Anticommuting sets for a multi-spin Ising model in a transverse field on an infinite decorated chain of three sites per cell

Each site has a spin ½ with Pauli matrices X, Y, Z, and a string is a product of these. H is the sum of h over all shifts of the site numbers by multiples of 3. Enclose the ground-state energy per cell, e₀, for
  (a) h = −Z₃Z₅Z₆ − X₁ − 4X₂ − X₃
  (b) h = Z₃Z₅Z₆ − 4X₁ − 4X₂ − 4X₃
  (c) h = −Z₃Z₅Z₆ − X₁ − 2X₂ − X₃
  (d) h = 2Z₃Z₅Z₆ − 5X₁ − 5X₂ − 2X₃

Bounds are rounded outwards (lower ones down, upper ones up). Percentages come from the rounded numbers as printed.

(a) Giving each term its own lowest eigenvalue, e₀ ≥ −7. After averaging the state over shifts, a string and its shifts have the same mean. These terms anticommute:
  Z₃Z₅Z₆ with X₃, X₅, X₆
A sum Σ aP of mutually anticommuting strings squares to Σ a², so it is at least −√(Σ a²). Splitting the terms into such groups,
  −4X₅ − Z₃Z₅Z₆ ≥ −√(16 + 1) = −√17
  −X₁ − X₃ ≥ −2 (term by term)
and e₀ ≥ −2 − √17 ≥ −6.1232.

Putting a = ⟨P⟩ gives Σ⟨P⟩² ≤ 1 on any such set. These inequalities can be added with weights, even where the sets overlap. The weighted sets
  1 × {X₁}
  1 × {Z₃Z₅Z₆, X₃}
  4 × {Z₃Z₅Z₆, X₅}
add up to 5⟨Z₃Z₅Z₆⟩² + ⟨X₁⟩² + 4⟨X₂⟩² + ⟨X₃⟩² ≤ 6. By Cauchy–Schwarz, with each squared coupling divided by its coefficient in that sum,
  ⟨h⟩² ≤ 6·(1/5 + 1 + 16/4 + 1) = 186/5,
so e₀ ≥ −6.0992.

For an upper bound, start from the state with X₁ = X₂ = X₃ = 1, repeated every three sites. With c = cos θ and s = sin θ, U = exp(iθG/2) has U†PU = cP + i·sPG if P anticommutes with G. Apply U, with all its repeats, for
  G = Z₃Y₅Z₆, c₁ = 40/41, s₁ = 9/41
Only products of the fixed strings have nonzero means in the starting state, so ⟨Z₃Z₅Z₆⟩ = s₁ = 9/41, ⟨X₁⟩ = 1, ⟨X₂⟩ = c₁ = 40/41, ⟨X₃⟩ = c₁² = 1600/1681. This gives ⟨h⟩ = −9/41 − 1 − 4·(40/41) − 1600/1681 ≤ −6.0737.

Hence −6.0992 ≤ e₀ ≤ −6.0737, a gap of 0.42% of the trial energy's depth below the spectrum's mean (at 0). A ring of 12 sites gives −6.083 (uncertified).

(b) Term by term, e₀ ≥ −13. Grouping the terms,
  −4X₃ + Z₃Z₅Z₆ ≥ −√(16 + 1) = −√17
  −4X₁ − 4X₂ ≥ −8 (term by term)
and e₀ ≥ −8 − √17 ≥ −12.1232.

The weighted sets
  1 × {X₁}
  1 × {Z₃Z₅Z₆, X₃}
  1 × {Z₃Z₅Z₆, X₅}
add up to 2⟨Z₃Z₅Z₆⟩² + ⟨X₁⟩² + ⟨X₂⟩² + ⟨X₃⟩² ≤ 3. By Cauchy–Schwarz,
  ⟨h⟩² ≤ 3·(1/2 + 16 + 16 + 16) = 291/2,
so e₀ ≥ −√582/2 ≥ −12.0624.

For an upper bound, take the state with X₁ = X₂ = X₃ = 1, repeated every three sites. Only products of the fixed strings have nonzero means, so ⟨Z₃Z₅Z₆⟩ = 0. This gives ⟨h⟩ = −4 − 4 − 4 = −12.

Hence −12.0624 ≤ e₀ ≤ −12, a gap of 0.52% of the trial energy's depth below the spectrum's mean (at 0). A ring of 12 sites gives −12.042.

(c) Term by term, e₀ ≥ −5. Grouping the terms,
  −2X₅ − Z₃Z₅Z₆ ≥ −√(4 + 1) = −√5
  −X₁ − X₃ ≥ −2 (term by term)
and e₀ ≥ −2 − √5 ≥ −4.2361.

The weighted sets
  1 × {X₁}
  1 × {Z₃Z₅Z₆, X₃}
  2 × {Z₃Z₅Z₆, X₅}
add up to 3⟨Z₃Z₅Z₆⟩² + ⟨X₁⟩² + 2⟨X₂⟩² + ⟨X₃⟩² ≤ 4. By Cauchy–Schwarz,
  ⟨h⟩² ≤ 4·(1/3 + 1 + 4/2 + 1) = 52/3,
so e₀ ≥ −2√39/3 ≥ −4.1634.

For an upper bound, start from the state with X₁ = X₂ = X₃ = 1, repeated every three sites. Apply U, with all its repeats, for
  G = Z₃Y₅Z₆, c₁ = 24/25, s₁ = 7/25
Then ⟨Z₃Z₅Z₆⟩ = s₁ = 7/25, ⟨X₁⟩ = 1, ⟨X₂⟩ = c₁ = 24/25, ⟨X₃⟩ = c₁² = 576/625. This gives ⟨h⟩ = −7/25 − 1 − 2·(24/25) − 576/625 = −4.1216.

Hence −4.1634 ≤ e₀ ≤ −4.1216, a gap of 1.0% of the trial energy's depth below the spectrum's mean (at 0). A ring of 12 sites gives −4.124.

(d) Term by term, e₀ ≥ −14. Grouping the terms,
  −5X₅ + 2Z₃Z₅Z₆ ≥ −√(25 + 4) = −√29
  −5X₁ − 2X₃ ≥ −7 (term by term)
and e₀ ≥ −7 − √29 ≥ −12.3852.

The weighted sets
  5 × {X₁}
  2 × {Z₃Z₅Z₆, X₃}
  5 × {Z₃Z₅Z₆, X₅}
add up to 7⟨Z₃Z₅Z₆⟩² + 5⟨X₁⟩² + 5⟨X₂⟩² + 2⟨X₃⟩² ≤ 12. By Cauchy–Schwarz,
  ⟨h⟩² ≤ 12·(4/7 + 25/5 + 25/5 + 4/2) = 1056/7,
so e₀ ≥ −12.2824.

For an upper bound, start from the state with X₁ = X₂ = X₃ = 1, repeated every three sites. Apply U, with all its repeats, for
  G = Z₃Y₅Z₆, c₁ = 40/41, s₁ = −9/41
Then ⟨Z₃Z₅Z₆⟩ = s₁ = −9/41, ⟨X₁⟩ = 1, ⟨X₂⟩ = c₁ = 40/41, ⟨X₃⟩ = c₁² = 1600/1681. This gives ⟨h⟩ = 2·(−9/41) − 5 − 5·(40/41) − 2·(1600/1681) ≤ −12.2207.

Hence −12.2824 ≤ e₀ ≤ −12.2207, a gap of 0.50% of the trial energy's depth below the spectrum's mean (at 0). A ring of 12 sites gives −12.221.